Temple and Schur bounds for Mn₄ as a centred triangle

All 4 sites are Mn³⁺ (s = 2). H = Σ J Sᵢ·Sⱼ over 6 bonds (model values, cm⁻¹):
J = 8 on 1–3
J = 6 on 1–2, 1–4
J = −5 on 2–3
J = −4 on 2–4, 3–4
Bound E(S), the lowest energy of total spin S, and find the ground state's spin.

Bounds are rounded outwards (lower ones down, upper ones up), and the squared elements w and the terms of Schur's sum are rounded up. Errors and differences come from the printed numbers.

With S(…) summing spins, H is H₀ = −5 S₂·S₃ − 4 S(2,3)·S₄ + 6 S₁·S(2,3,4) plus V = 2 S₁·S₃. If S(2,3) and S(2,3,4) have spins a and b, H₀ has Kambe's levels ε = −0.5 a(a+1) − 5 b(b+1) + 3 S(S+1) + 24. Also 2 S₁·S₃ ≥ −2×2×(2 + 1) = −12.

By Weyl, a sector's nth level is at least its nth ε − 12; ρ is this bound for n = 2. Its first Kambe state has ⟨H⟩ = η ≥ E, where each bond of V adds J × projection factors × the dot product of the groups it joins. V's squared elements w to other states follow from 6j symbols, and only nonzero ones are listed. Temple gives E ≥ η − Σw/(ρ − η) if η < ρ. The Schur complement gives E ≥ L if L < ρ and Σ w/(ε − 12 − L) ≤ η − L.

S = 4, 15 multiplets: (a, b) = (4, 6) at ε = −136, (4, 5) at −76, (3, 5) at −72, (4, 4) at −26, …
  η = −136 + 2×(1/3)×(−14) = −436/3, between −145.33334 and −145.33333, and ρ = −88.
  To (4, 5) at −76: w = 2²×52/99 < 2.1011
  To (3, 5) at −72: w = 2²×52/33 < 6.3031
  Temple: E ≥ −145.33334 − 8.4042/57.33333 ≥ −145.480.
  Schur: L = −145.473 works, as 2.1011/57.473 + 6.3031/61.473 ≤ 0.03656 + 0.10254 = 0.1391 ≤ 0.13966.

S = 5, 10 multiplets: (a, b) = (4, 6) at ε = −106, (4, 5) at −46, (3, 5) at −42, (4, 4) at 4, …
  η = −106 + 2×(1/3)×(−9) = −112, and ρ = −58.
  To (4, 5) at −46: w = 2²×21/22 < 3.8182
  To (3, 5) at −42: w = 2²×63/22 < 11.455
  Temple: E ≥ −112 − 15.2732/54 ≥ −112.283.
  Schur: L = −112.267 works, as 3.8182/54.267 + 11.455/58.267 ≤ 0.07036 + 0.1966 = 0.26696 ≤ 0.267.

S = 3, 17 multiplets: (a, b) = (4, 5) at ε = −100, (3, 5) at −96, (4, 4) at −50, (3, 4) at −46, …
  η = −100 + 2×(11/30)×(−12) = −108.8, and ρ = −108.
  To (3, 5) at −96: w = 2²×12/25 = 1.92
  To (4, 4) at −50: w = 2²×21/25 = 3.36
  To (3, 4) at −46: w = 2²×33/25 = 5.28
  Temple: E ≥ −108.8 − 10.56/0.8 ≥ −122.000, worse than Weyl's −112.
  Schur: L = −109.955 works, as 1.92/1.955 + 3.36/47.955 + 5.28/51.955 ≤ 0.9821 + 0.0701 + 0.1017 = 1.1539 ≤ 1.155.

Diagonalization certifies −145.457039 ≤ E(4) ≤ −145.457038. Errors from that upper end, relative to η − E ≈ −145.33333 + 145.457038 = 0.123708, with Schur and Ritz keeping the lowest Kambe states exactly:
  Weyl: ≥ −148 (2056%)
  Temple: ≥ −145.480 (19%)
  1 state: ≥ −145.473 (13%), ≤ −145.33333 (100%)
  2 states: ≥ −145.468 (8.9%), ≤ −145.366 (74%)
  3 states: ≥ −145.457075 (0.030%), ≤ −145.45666 (0.31%)
  5 states: ≥ −145.457057 (0.015%), ≤ −145.45683 (0.17%)
Second-order perturbation theory, −145.33333 − 2.1011/60 − 6.3031/64 ≈ −145.4668, is too low by 7.9% of η − E.

For other spins Weyl gives E(6) ≥ −82 from (4, 6), E(2) ≥ −80 from (4, 4), E(1) ≥ −52 from (4, 3), and no less for the rest. So S = 4 is lowest, by between −112.267 + 145.457038 = 33.190038 and −112 + 145.457039 = 33.457039 cm⁻¹.